Sobolev-type inequalities for a quartic potential on the line

(a) A particle on the line has H = −d²/dx² + V with V = 9x⁴ + 4x² + 9|x| (ħ²/2m = 1). E₀ is its lowest energy. Bound E₀ from below by integrals over the classically allowed region.
(b) E₀ is its lowest energy among odd states. The rest is as in (a).

Bounds are rounded outwards (lower ones down, upper ones up), and integrals are rounded up. Gaps and percentages come from the rounded numbers as printed.

(a) The ground state has no node, so work among even states. By symmetry all formulas are written for x > 0.

On the line, a well −v binds with energy at most κ², where κ^(2p − 1) = Cₚ∫vᵖ, C₁ = 1/2, C₂ = 3/16 and C₃ = 5/36 (Keller's sharp form of Sobolev's inequality). V increases, so with μ = V(R) it is at least μ − v, where v = μ − V on |x| < R and 0 elsewhere.

With x = Rs, μ − V = a(1 − s⁴) + b(1 − s²) + k(1 − s), where a = 9R⁴, b = 4R² and k = 9R. With Iₚ = ∫vᵖ over (0, R), E₀ ≥ μ − (2CₚIₚ)^(2/(2p − 1)).

I₁ = R(4a/5 + 2b/3 + k/2) = 36R⁵/5 + 8R³/3 + 9R²/2. At R = 0.4, with each term rounded up, that is at most 0.0738 + 0.1707 + 0.72 = 0.9645, so E₀ ≥ 9·0.4⁴ + 4·0.4² + 9·0.4 − (0.9645)² > 3.5401.

I₂ = R(32a²/45 + 128ab/105 + 14ak/15 + 8b²/15 + 5bk/6 + k²/3) = 288R⁹/5 + 1536R⁷/35 + 378R⁶/5 + 128R⁵/15 + 30R⁴ + 27R³. At R = 0.7, with each term rounded up, that is at most 2.33 + 3.62 + 8.9 + 1.44 + 7.21 + 9.27 = 32.77, so E₀ ≥ 9·0.7⁴ + 4·0.7² + 9·0.7 − ((3/8)·32.77)^(2/3) > 5.0956.

I₃ = R(128a³/195 + 1984a²b/1155 + 4a²k/3 + 32ab²/21 + 337abk/140 + 34ak²/35 + 16b³/35 + 11b²k/10 + 9bk²/10 + k³/4) = 31104R¹³/65 + 214272R¹¹/385 + 972R¹⁰ + 1536R⁹/7 + 27297R⁸/35 + 5162R⁷/7 + 792R⁶/5 + 1458R⁵/5 + 729R⁴/4. At R = 0.9, with each term rounded up, that is at most 122 + 175 + 339 + 86 + 336 + 353 + 85 + 173 + 120 = 1789, so E₀ ≥ 9·0.9⁴ + 4·0.9² + 9·0.9 − ((5/18)·1789)^(2/5) > 5.2630.

Upper bound. The mean energy of any trial state is at least E₀. The state ψ = e^(−a²x²/2) has ⟨xⁿ⁺²⟩/⟨xⁿ⟩ = (n + 1)/(2a²) and ⟨x⟩ = 1/(√π·a), and kinetic energy a²/2. So ⟨H⟩ = a²/2 + 27/(4a⁴) + 2/a² + 9/(√π·a), which has a minimum near a = 2.13, and a = 17/8 gives E₀ ≤ 289/128 + 27648/83521 + 128/289 + 72/(17√π) < 5.4213.

So 5.2630 ≤ E₀ ≤ 5.4213, a gap of 2.9% of the zero-point energy. Numerically (uncertified) E₀ ≈ 5.41894. On the same scale the lower bounds 3.5401, 5.0956 and 5.2630 miss it by 35%, 6.0% and 2.9%, and the upper by 0.044%.

(b) Writing ψ = xf(|x|) makes f a radial function in 3 dimensions, with ∇²f = f″ + 2f′/x and weight x². Below, x stands for |x|.

In the variable ln x, H ≥ μ says that the well x²(μ − V) binds with κ ≤ 1/2. V increases, so for μ = V(R) it is enough that Cₚ∫x^(2p − 1)(μ − V)ᵖ dx over (0, R) is at most (1/2)^(2p − 1).

With x = Rs, μ − V = a(1 − s⁴) + b(1 − s²) + k(1 − s), where a = 9R⁴, b = 4R² and k = 9R. Let Iₚ = ∫x^(2p − 1)(μ − V)ᵖ over (0, R).

I₁ = R²(a/3 + b/4 + k/6) = 3R⁶ + R⁴ + 3R³/2. At R = 0.68, with each term rounded up, that is at most 0.2967 + 0.2139 + 0.4717 = 0.9823, within the allowed 1, so E₀ ≥ 9·0.68⁴ + 4·0.68² + 9·0.68 > 9.893.

I₂ = R⁴(a²/12 + 7ab/60 + 13ak/180 + b²/24 + 11bk/210 + k²/60) = 27R¹²/4 + 21R¹⁰/5 + 117R⁹/20 + 2R⁸/3 + 66R⁷/35 + 27R⁶/20. At R = 0.68, with each term rounded up, that is at most 0.066 + 0.0888 + 0.1819 + 0.0305 + 0.1268 + 0.1335 = 0.6275, within the allowed 2/3, so E₀ ≥ 9·0.68⁴ + 4·0.68² + 9·0.68 > 9.893.

I₃ = R⁶(8a³/315 + 29a²b/560 + 12a²k/385 + ab²/28 + 2609abk/60060 + 41ak²/3080 + b³/120 + 71b²k/4620 + bk²/105 + k³/504) = 648R¹⁸/35 + 2349R¹⁶/140 + 8748R¹⁵/385 + 36R¹⁴/7 + 70443R¹³/5005 + 18919R¹²/1848 + 852R¹¹/385 + 108R¹⁰/35 + 81R⁹/56. At R = 0.63, with each term rounded up, that is at most 0.0046 + 0.0104 + 0.0223 + 0.008 + 0.0347 + 0.0401 + 0.0138 + 0.0304 + 0.0227 = 0.187, within the allowed 9/40, so E₀ ≥ 9·0.63⁴ + 4·0.63² + 9·0.63 > 8.675.

Upper bound. The state f = e^(−a²x²/2) has ⟨xⁿ⁺²⟩/⟨xⁿ⟩ = (n + 3)/(2a²) and ⟨x⟩ = 2/(√π·a), and kinetic energy 3a²/2. So ⟨H⟩ = 3a²/2 + 135/(4a⁴) + 6/a² + 18/(√π·a), which has a minimum near a = 2.14, and a = 11/5 gives E₀ ≤ 363/50 + 84375/58564 + 150/121 + 90/(11√π) < 14.557.

So 9.893 ≤ E₀ ≤ 14.557, a gap of 32% of the height above the bottom of the well. Numerically (uncertified) E₀ ≈ 14.5211. On the same scale the lower bounds 9.893, 9.893 and 8.675 miss it by 32%, 32% and 40%, and the upper by 0.25%.